Flux 0 or π in the t–J model on the chain of linked triangles

Spin-½ electrons move on an infinite one-dimensional lattice with sites A, B and C in each cell, and the operators c are projected so that no site is doubly occupied. Each cell's bonds, with the far end's cell offset in brackets, are of three types:
  α (in triangles): A–B, B–C
  β (in triangles): A–C
  γ (links): C–A(1)
Coordination numbers are 3 for A and C, and 2 for B.

  H = Σ_bonds [−t T_ij + J(S_i·S_j − (1/4) n_i n_j)],

with T_ij = Σ_σ (c†_iσ c_jσ + h.c.), n_i = n_i↑ + n_i↓ and S_i the spin at i. Here t = 1 and J = 1. In a second model t has the opposite sign on A–B, in every cell. Which has the lower ground-state energy per site e, at n = 1/6, 1/3, 1/2, 2/3 and 5/6 electrons per site?

Bounds are rounded outwards (lower ones down, upper ones up). Gaps come from the printed numbers.

Only the product of signs around a ring matters. The mean diagonal element of the k-th power of the matrix −t_ij sums closed walks of k steps. For k = 2 to 5 it is 8/3, −2, 12 and −50/3 in the first model, and 8/3, 2, 12 and 50/3 in the second, so rings of three sites tell them apart.

Lower bounds come from Anderson's argument. In a symmetry-averaged state equivalent terms have equal means, so one cell of H − μ Σ n_i has the same mean as any cluster operator h with the same total coefficient for each type of term. That mean is at least the lowest level of h over all particle numbers. The equivalent sites are A ~ C. In the second model the symmetries may change signs of c, so within a type a hopping on a reversed bond counts with a minus sign. The coefficients are optimized on the sites C0 A1 B1 C1 A2, and then on A0 B0 C0 A1 B1 C1 A2 B2 C2, in 2 s a point. Sites are named by position, so B1 is site B of cell 1. Upper bounds are from matrix-product states of bond dimension up to 56. The gap between the two is given relative to the energy that the upper bound gains over uncorrelated sites, filled at random.

For the first model at n = 1/2, with sites numbered from 1 as listed, the coefficients on five sites, at μ = −0.86, round to
  h = −2(T_23 + T_34)/2 − T_24 − (T_12 + T_45)/2 + 2(S_2·S_3 + S_3·S_4)/2 + S_2·S_4 + (S_1·S_2 + S_4·S_5)/2 − 0.5(n_2 n_3 + n_3 n_4)/2 − 0.25 n_2 n_4 − 0.25(n_1 n_2 + n_4 n_5)/2 + 0.09(n_1 + n_5)/2 + 1.63(n_2 + n_4)/2 + 0.86 n_3.
With 0, 1, 2, … electrons the lowest levels are about 0.00, −1.30, −1.843, −1.841, −1.55, 0.31. The proved minimum gives e ≥ [−1.8430 − 0.86 × 1.5]/3 ≥ −1.0444. A separate certificate, not shown, has less rounded coefficients, and its own minimum over all particle numbers gives −1.0441.

For the second, the coefficients on five sites, at μ = −0.88, round to
  h = T_23 − T_34 − T_24 − 0.5 T_12 − 0.5 T_45 + 0.99 S_2·S_3 + 1.01 S_3·S_4 + S_2·S_4 + 0.53 S_1·S_2 + 0.47 S_4·S_5 − 0.25 n_2 n_3 − 0.25 n_3 n_4 − 0.25 n_2 n_4 − 0.09 n_1 n_2 − 0.16 n_4 n_5 + 0.03 n_1 + 0.84 n_2 + 0.85 n_4 + 0.04 n_5 + 0.88 n_3.
The levels are about 0.00, −0.57, −1.017, −1.019, −1.017, 0.37. The proved minimum gives e ≥ [−1.0194 − 0.88 × 1.5]/3 = −0.7798. A separate certificate with less rounded coefficients gives −0.7791.

The table's other lower bounds, including all those on 9 sites, come from separate certificates that are not shown. Unless stated otherwise, what follows uses the better lower bound in each row.
n | model | lower bound, 5 sites | lower bound, 9 sites | upper bound | uncorrelated sites | gap
1/6 | first | −0.4554 | −0.4411 | −0.4328 | −0.0093 | 2.0%
1/6 | second | −0.3334 | −0.3247 | −0.3185 | −0.0093 | 2.0%
1/3 | first | −0.8227 | −0.7869 | −0.7721 | −0.0370 | 2.0%
1/3 | second | −0.6146 | −0.5941 | −0.5884 | −0.0370 | 1.0%
1/2 | first | −1.0441 | −0.9893 | −0.9747 | −0.0833 | 1.6%
1/2 | second | −0.7791 | −0.7568 | −0.7506 | −0.0833 | 0.93%
2/3 | first | −1.1121 | −1.0954 | −1.0920 | −0.1481 | 0.36%
2/3 | second | −0.9102 | −0.9030 | −0.9014 | −0.1481 | 0.21%
5/6 | first | −0.9759 | −0.9384 | −0.9273 | −0.2315 | 1.6%
5/6 | second | −0.8994 | −0.8625 | −0.8513 | −0.2315 | 1.8%

The second energy minus the first lies, at
  n = 1/6: between −0.3247 + 0.4328 = 0.1081 and −0.3185 + 0.4411 = 0.1226, so the first model is lower.
  n = 1/3: between −0.5941 + 0.7721 = 0.178 and −0.5884 + 0.7869 = 0.1985, so the first model is lower.
  n = 1/2: between −0.7568 + 0.9747 = 0.2179 and −0.7506 + 0.9893 = 0.2387, so the first model is lower.
  n = 2/3: between −0.9030 + 1.0920 = 0.189 and −0.9014 + 1.0954 = 0.194, so the first model is lower.
  n = 5/6: between −0.8625 + 0.9273 = 0.0648 and −0.8513 + 0.9384 = 0.0871, so the first model is lower.
The 5-site bounds already decide n = 1/6, 1/3, 1/2, 2/3 and 5/6.